Certified correlations of a spin-½ Heisenberg branched chain with five sites and two pendant spins per cell

Each cell n ∈ ℤ has spins aₙ, bₙ, cₙ, dₙ and fₙ of length ½ (ħ = 1), and

H = Σₙ [aₙ·bₙ + cₙ·dₙ + aₙ·cₙ + cₙ·fₙ + fₙ·aₙ₊₁].

Bound the mean of O = aₙ·cₙ, averaged over n, in every ground state, and then other correlations.

Bounds, including those on probabilities, are rounded outwards (lower ones down, upper ones up). Widths and probabilities come from the printed bounds.

The spectrum of O runs from −0.75 to 0.25. A matrix-product state of bond dimension χ = 48 has energy at most U = −2.0599 per cell. A ground state of H is a trial state for H + tΣₙO, so if that operator's energy is at least L(t), then t⟨O⟩ ≥ L(t) − U.

For t = 1, that operator is the sum of the translates of

K = a₂·b₂ + c₂·d₂ + 2 a₂·c₂ + c₂·f₂ + f₁·a₂.

The sectors of K begin at −2.5 for total spin 0, −2.351 for 1, −1.686 for 2 and 1.5 for 3. So ⟨O⟩ ≥ (−2.5 + 2.0599)/1 ≥ −0.441.

For t = −0.5, take

K = a₂·b₂ + c₁·d₁ + 0.25 a₁·c₁ + 0.25 a₂·c₂ + c₁·f₁ + f₁·a₂.

The cluster also holds b₁, which this operator leaves free but the sectors count. The lowest sectors of K begin at −1.942 for total spin 0, −1.988 for 1 and −1.988 for 2. So ⟨O⟩ ≤ (−1.988 + 2.0599)/(−0.5) ≤ −0.143.

Averaged over translations, any state's density matrix on the consecutive sites f₁, a₂, b₂, c₂, d₂, f₂, a₃, b₃, c₃, d₃, f₃ (written f₁…f₃) has equal marginals on its first and last six spins. Minimizing the energy over all such matrices, at round values of t picked with hindsight from the optimization below, gives:

t | L(t) | ⟨O⟩
−1 | −1.928 | ≤ −0.131
−0.5 | −1.977 | ≤ −0.165
−0.2 | −2.0291 | ≤ −0.154
0.2 | −2.1269 | ≥ −0.335
0.5 | −2.222 | ≥ −0.325
1 | −2.416 | ≥ −0.357

With t optimized for each side, and shown rounded, the interval closes as follows. Each row rests on separate certificates, which are not printed. Widths are fractions of the operator's spectral range.

best cluster tried of each length, by L(0) | L(0) | best t (lower, upper) | ⟨O⟩ | width | time
f₁…f₂ | −2.165 | 1.15, −1.0 | −0.439 to −0.059 | 38% | 0.08 s
d₁…f₂ | −2.109 | 0.742, −0.72 | −0.385 to −0.114 | 27% | 0.1 s
a₁…c₂ | −2.089 | 0.55, −0.54 | −0.366 to −0.151 | 22% | 0.2 s
d₁…b₃ | −2.085 | 0.506, −0.498 | −0.351 to −0.155 | 20% | 0.3 s
c₁…b₃ | −2.085 | 0.50, −0.496 | −0.351 to −0.155 | 20% | 0.7 s
f₁…f₃ | −2.074 | 0.376, −0.373 | −0.320 to −0.169 | 15% | 3 s

Without any U, f₁…f₃ allows −0.75 to 0.25; with U = −1.24999 (χ = 1), −0.714 to 0.25; with U = −2.002 (χ = 2), −0.413 to −0.075; with U = −2.047 (χ = 4), −0.349 to −0.140; with U = −2.0579 (χ = 8), −0.325 to −0.164.

The same method bounds other means. The last two columns, from the density matrix that gives L(0) and from the trial state, are uncertified.

operator | spectral range | proved on f₁…f₃ | width | at L(0) | trial state
aₙ·bₙ | 1 | −0.612 to −0.447 | 17% | −0.536 | −0.541
aₙ·cₙ | 1 | −0.320 to −0.169 | 15% | −0.245 | −0.234
cₙ·fₙ | 1 | −0.467 to −0.285 | 18% | −0.379 | −0.371
bₙ·cₙ | 1 | 0.152 to 0.231 | 7.9% | 0.199 | 0.185
dₙ·fₙ | 1 | 0.189 to 0.244 | 5.5% | 0.225 | 0.222
bₙ·dₙ | 1 | −0.378 to −0.175 | 20% | −0.278 | −0.249
dₙ·aₙ₊₁ | 1 | −0.236 to −0.078 | 16% | −0.156 | −0.144
bₙ·fₙ | 1 | −0.328 to −0.156 | 17% | −0.244 | −0.206
cₙ·aₙ₊₁ | 1 | 0.089 to 0.189 | 10% | 0.144 | 0.135

These averages over n have consequences. The spins aₙ and bₙ are entangled for at least some n, as −0.447 < −0.25, the limit for separable states, and form a singlet with mean probability 69.7 to 86.2%. The spins cₙ and fₙ are entangled for at least some n, as −0.285 < −0.25, and form a singlet with mean probability 53.5 to 71.7%.